Free energy of the spin-½ Heisenberg antiferromagnet on the Cairo pentagonal lattice with two types of bond at T = 4

The infinite Cairo pentagonal lattice has sites A to F in each cell (x,y). With a bare letter meaning cell 0, the bonds of type 1 are the translates of A–B, A–E(0,−1), B–C(1,0), B–D, B–F(0,−1), C–E, D–E and E–F(−1,0); those of type 2 are the translates of A–C and D–F. Each site has Pauli matrices σ = (X, Y, Z), and H is the sum of σᵢ·σⱼ over bonds of type 1 and (1/4) σᵢ·σⱼ over bonds of type 2. Bound f = −T ln tr e^(−H/T) per site.

Bounds are rounded outwards (lower ones down, upper ones up). Gaps and their scale Δ come from the printed numbers, and Δ is rounded up.

Cover the lattice with copies of a tile of N sites. The product of their Gibbs states gives Nf ≤ −T ln tr e^(−H_tile/T) + ⟨cut bonds⟩ (Gibbs–Bogoliubov). For a lower bound, put bonds related by H's symmetries in one class, and divide each coupling in the tile by the share of its class that the tiles keep. H is then the mean of that tiling's symmetric images, and as f is concave in H, Nf is at least the scaled tile's free energy.

The tile 1 = F(0,−1), 2 = A, 3 = B, 4 = C, 5 = D, 6 = E has the trace 3e^(2.15) + e^(2.02) + e^(1.61) + 3e^(1.35) + e^(1.05) + … ≈ 107.23, and the cut bonds average zero, so f ≤ −3.1166. Scaling 1–3, 2–3, 3–5, 4–6, 5–6 by 8/5 and 2–4 by 2 makes the trace 3e^(3.43) + e^(3.29) + e^(2.57) + 3e^(2.21) + e^(1.67) + … ≈ 232.7, so f ≥ −3.6332.

These are the bounds from the tiles found to keep the most squared coupling, with times that leave out that search.
N | bonds kept | f ≥ | f ≤ | time
6 | 6 of 10 | −3.6332 | −3.1166 | 0.03 s
12 | 14 of 20 | −3.4833 | −3.1770 | 3 s

Now order the sites by y, then x, then letter. Give each a shield, a few earlier sites, and let h be its bonds to earlier sites. By strong subadditivity, f is at least the mean over sites of ⟨h⟩ − T[S(site and shield) − S(shield)]. Each term alone is at least −T ln λmax(R), where R is e^(−h/T) traced over the site.
A has the earlier neighbour E(0,−1), and R = 2.227. Its shield then grows by F(0,−1), B(−1,0), F(−1,0), E(1,−1).
B has the earlier neighbours A, F(0,−1), and R has eigenvalues 2.000, 2.621 (×3). Its shield then grows by F(−1,0), E(1,−1), B(−1,0).
C has the earlier neighbours A, B(−1,0), and R has eigenvalues 2.133, 2.275 (×3). Its shield then grows by F(−1,0), B, E(−1,0).
D has the earlier neighbour B, and R = 2.227. Its shield then grows by F(−1,0), C, F(1,−1), E(1,−1).
E has the earlier neighbours D, C, F(−1,0), and R has eigenvalues 2.227 (×4), 3.208 (×4). Its shield then grows by E(−1,0), B.
F has the earlier neighbour D, and R = 2.012. Its shield then grows by E, B, F(1,−1), E(1,−1).
So −(2/3) ln(2.227 × 2.621 × 2.275 × 2.227 × 3.208 × 2.012) gives f ≥ −3.51. The Markov entropy decomposition instead minimizes that mean over density matrices that agree wherever their images under H's symmetries overlap, with shields grown to k sites. Its gap to the best tiling's f ≤ −3.1770 is given relative to Δ = 0.556, the most that the best lower bound lets f lie below −T ln 2.
k | unknown averages | f ≥ | gap/Δ | time
1 | 9 | −3.4837 | 55% | 0.3 s
2 | 10 | −3.3580 | 33% | 0.2 s
3 | 33 | −3.3357 | 29% | 0.3 s
4 | 137 | −3.3318 | 28% | 1 s
5 | 518 | −3.3285 | 27% | 4 s

These are some uncertified averages in the density matrices that attain those bounds, with a dash where none of them holds the sites.
average | k = 1 | k = 2 | k = 5
⟨XX⟩ on A, B | −0.351 | −0.300 | −0.275
⟨XX⟩ on A, C | −0.091 | −0.055 | −0.053
⟨ZZ⟩ on A, F(0,−1) | 0.333 | 0.136 | 0.056
⟨ZZ⟩ on E(0,−1), F(0,−1) | 0.159 | −0.012 | −0.001
⟨ZZ⟩ on D, F(−1,0) | 0.333 | 0.108 | 0.061
⟨ZZ⟩ on B, F(−1,0) | – | −0.273 | −0.014

With translations as the only lattice symmetry, k = 4 gives −3.3337. For comparison, the high-temperature series −T ln 2 − (65/32)T⁻¹ − (257/192)T⁻² + (9473/3072)T⁻³ is no bound. It is set beside the bounds on f here.
T | k = 4 ≥ | tiles ≤ | series
16 | −11.223 | −11.188 | −11.222
8 | −5.817 | −5.746 | −5.814
4 | −3.332 | −3.177 | −3.316
2 | −2.440 | −2.117 | −2.351
1 | −2.238 | −1.762 | −0.979